Quantum free energy of a sextic oscillator at T = 1

With ħ and Boltzmann's constant 1, H = p²/2 + V on the whole line, and V = x⁶ + x². Bound F = −T ln Z, where Z = tr e^(−H/T).

Bounds are rounded outwards (lower ones down, upper ones up), and the gaps between them come from the printed numbers, unless stated otherwise.

Take a Gaussian state centred at 0 with variances 2/9 in x and 3/2 in p. By Wick, ⟨x⁶⟩ = 40/243 and ⟨x²⟩ = 2/9, so ⟨H⟩ = 3/4 + 40/243 + 2/9 = 1105/972. The variances' product is (n + ½)² = 1/3, and that Bose occupation n gives the entropy S = (n + 1)ln(n + 1) − n ln n ≈ 0.27824. Any state has ⟨H⟩ − TS ≥ F (Gibbs–Bogoliubov), so F ≤ 0.8586.

Oscillator states |n⟩ of frequency 5/2 have ⟨H⟩ = (4/25)n³ + (6/25)n² + (197/100)n + 189/200, whose lowest values are 0.945, 3.315, 7.125, 13.335, 22.905. By Peierls's inequality their Boltzmann factors sum to at most Z, so all those with n ≤ 39 together give F ≤ 0.8538.

From below, V = (37/25)x² − 16/125 + P with P = (x² + 4/5)(x² − 2/5)² ≥ 0. Dropping P lowers every level, and leaves a harmonic well with floor −16/125 and ω² = 74/25. The floor plus T ln(2 sinh(ω/2T)), about −0.1280 + 0.6630, gives F ≥ 0.5350.

Golden–Thompson, tr e^(A+B) ≤ tr e^A e^B, puts F above its classical value: Z ≤ √(T/2π) ∫e^(−V/T). The first factor is 0.398942, and interval arithmetic puts the integral at most 1.411334, so F ≥ 0.5744. Keeping ω²x²/2 with the kinetic energy, for ω = 7/3, Mehler's kernel gives Z ≤ √(ω/(2π sinh(ω/T))) ∫exp((κx² − V)/T) with κ = ω²/2 − Tω tanh(ω/2T) ≈ 0.8014. The first factor is 0.26964, and with κ unrounded the integral is at most 1.74515, so F ≥ 0.7538.

Jensen's inequality for paths about their centroid (Feynman–Hibbs) smears V with variance 1/(12T) = 1/12 into x⁶ + (5/4)x⁴ + (21/16)x² + 53/576. The same formula then bounds Z from below, with an integral of at least 1.0809, so F ≤ 0.8412. Binding paths to their centroid with frequency ω = 5/2 (Feynman–Kleinert) cuts the variance to v = (T/ω²)(u coth u − 1) ≈ 0.0757702, where u = ω/2T, and adds T ln(sinh u/u) − ω²v/2 ≈ 0.011277. The potential is then about x⁶ + 1.137x⁴ + 1.258x² + 0.09357. Unrounded, it gives an integral of at least 1.09787, so F ≤ 0.8256.

Another split, picked for its gap in a larger basis, is V = (31/4)x² − 27/4 + P with P = (x² + 3)(x² − 3/2)². Now keep P, and let Π project on the harmonic well's lowest states. The levels of ΠHΠ bound F from above. Replacing P by the smaller PΠ(ΠPΠ)⁻¹ΠP (Bazley–Fox) bounds it from below, and changes only finitely many harmonic levels, so the rest sum exactly. Gaps are relative to the estimated mean energy above V's minimum, Δ ≈ 1.16.
states | F ≥ | F ≤ | gap/Δ | time
2 | 0.552 | 1.056 | 43% | <0.01 s
4 | 0.811 | 0.822 | 0.95% | <0.01 s
6 | 0.8120 | 0.8177 | 0.49% | <0.01 s
8 | 0.81333 | 0.81371 | 0.033% | <0.01 s
12 | 0.813419 | 0.813444 | 0.0022% | <0.01 s
16 | 0.8134271 | 0.8134296 | 0.00022% | <0.01 s
24 | 0.8134277 | 0.8134278 | 8.6×10⁻⁶% | <0.01 s
With 8 states the first levels lie in [0.9198, 0.9201], [3.155, 3.158], [6.14, 6.16], [9.75, 9.78], [13.80, 14.29]. With the first split, 12 states would leave an unrounded gap of 0.15% of Δ.

These are the bounds on F over a range of temperatures, with each simple method's parameters chosen anew.
T | harmonic: F ≥ | classical: F ≥ | Mehler: F ≥ | 24 states | Gaussian: F ≤ | Peierls: F ≤ | Hibbs: F ≤ | Kleinert: F ≤
4 | −3.009 | −2.019 | −1.925 | [−1.869, −1.868] | −1.553 | −1.692 | −1.865 | −1.866
2 | −0.312 | 0.041 | 0.169 | [0.227, 0.228] | 0.351 | 0.311 | 0.238 | 0.234
1 | 0.535 | 0.574 | 0.753 | [0.813, 0.814] | 0.859 | 0.854 | 0.842 | 0.826
1/2 | 0.722 | 0.581 | 0.852 | [0.914, 0.915] | 0.941 | 0.941 | 1.019 | 0.934
1/4 | 0.742 | 0.447 | 0.838 | [0.919, 0.920] | 0.946 | 0.944 | 1.552 | 0.943